Four electrons in a lattice of three wells, in one dimension

Four electrons (ħ = m = 1) move in the continuum between hard walls at x = ±6, in the potential v(x) = −0.5 cos(πx/2). They have the softened Coulomb repulsion w(r) = 1/√(r² + 0.0625). E is the lowest singlet, and E′ the lowest triplet.

Bounds, including those on w, one-electron levels and Onsager's cost, are rounded outwards (lower ones down, upper ones up). Gaps come from the printed numbers.

The lowest one-electron levels are:
orbital | free wavenumber | energy to first order in v | certified at least
1 | (1/12)π | 0.034 + 0 | −0.071
2 | (1/6)π | 0.137 + 0 | −0.008
3 | (1/4)π | 0.308 − 0.250 | 0.035
4 | (1/3)π | 0.548 + 0 | 0.640
5 | (5/12)π | 0.857 + 0 | 0.903
6 | (1/2)π | 1.234 + 0 | 1.216
Dropping w gives E ≥ −2 × 0.071 − 2 × 0.008 = −0.158, and w ≥ w(12) ≥ 0.083 for each of six pairs raises that to 0.340.

Onsager: w is positive definite, so the four electrons with countercharges 0.6, 0.4, 0.4 and 0.6 at −4.25, −1, 1 and 4.25 have energy ≥ 0, self-terms included. In place of their repulsion, v gains 0.6w(|x + 4.25|) + 0.4w(|x + 1|) + 0.4w(|x − 1|) + 0.6w(|x − 4.25|), at a cost of ½(4 + 0.6² + 0.4² + 0.4² + 0.6²)w(0) + 0.16w(2) + 0.48w(3.25) + 0.48w(5.25) + 0.36w(8.5) ≤ 10.441. The new levels give E ≥ 2 × 1.213 + 2 × 1.286 − 10.441 = −5.443, worse than dropping w.

A preliminary trial state gives E ≤ 2.35. Bazley's inequality w ≥ P[P(w + c)⁻¹P]⁻¹P − c holds for any projection P and shift c > 0. If P keeps the orbital products with energy under the cutoff 2.35 + 6c, all others stay at or above 2.35, and a finite matrix gives the bound. Projected singly, the pairs in the orbitals (1,1,2,2), even or odd under exchange, would trade means for harmonic means:
pair | number | ⟨w⟩ | 1/⟨1/(w + 0.15)⟩ − 0.15
(1,1) even | 1 | 0.915 | 0.455
(1,2) odd | 3 | 0.498 − 0.265 ≈ 0.233 | 0.207
(1,2) even | 1 | 0.498 + 0.265 ≈ 0.763 | 0.406
(2,2) even | 1 | 0.893 | 0.312
First order is about −0.158 + 0.915 + 3 × 0.233 + 0.763 + 0.893 ≈ 3.112. The cutoff 3.25 keeps 173 singlets and gives 2.223. The best trial state's main configurations in the first eight orbitals have these uncertified weights.
orbitals | energy | in that matrix's lowest state | in the best trial state
(1,1,2,2) | −2 × 0.071 − 2 × 0.008 = −0.158 | 0.6013 | 0.5390
(1,1,3,3) | −2 × 0.071 + 2 × 0.035 = −0.072 | 0.1480 | 0.1518
(2,2,3,3) | −2 × 0.008 + 2 × 0.035 = 0.054 | 0.0708 | 0.0558
(1,2,3,4) | −0.071 − 0.008 + 0.035 + 0.640 = 0.596 | 0.0423 | 0.0511
(1,1,3,5) | −2 × 0.071 + 0.035 + 0.903 = 0.796 | 0.0266 | 0.0338
(1,1,2,6) | −2 × 0.071 − 0.008 + 1.216 = 1.066 | 0.0178 | 0.0201
(2,2,4,4) | −2 × 0.008 + 2 × 0.640 = 1.264 | 0.0125 | 0.0178
all others | – | 0.0807 | 0.1306

Rayleigh–Ritz gives upper bounds, and gaps are relative to w's effect, 2.44.
c | cutoff | states | lower | upper | gap | time
0.15 | 3.25 | 173 | 2.223 | 2.296 | 3.0% | 0.12 s
0.5 | 5.35 | 494 | 2.251 | 2.285 | 1.4% | 0.33 s
1 | 8.35 | 1238 | 2.264 | 2.281 | 0.70% | 1.6 s
So 2.264 ≤ E ≤ 2.281. The trial state has ⟨Σw⟩ ≈ 2.05 and largest natural occupations 1.652, 1.423, 0.645, 0.164.

The same method encloses the other states.
state | bound without w | main orbitals and weight | lower | upper | minus E
lowest triplet | −0.115 | (1,1,2,3), 73% | 2.280 | 2.296 | [−0.001, 0.032]
lowest quintet | 0.596 | (1,2,3,4), 94% | 2.4647 | 2.4664 | [0.1837, 0.2024]

Other repulsions give:
w | E | E′ − E (≥ 0 by Lieb–Mattis)
0.1/√(r² + 0.0625) | [0.1413, 0.1440] | [0.0190, 0.0263]
0.25/√(r² + 0.0625) | [0.537, 0.554] | [0, 0.034]
0.5/√(r² + 0.0625) | [1.151, 1.181] | [0, 0.045]
1.5/√(r² + 0.0625) | [3.235, 3.258] | [0, 0.036]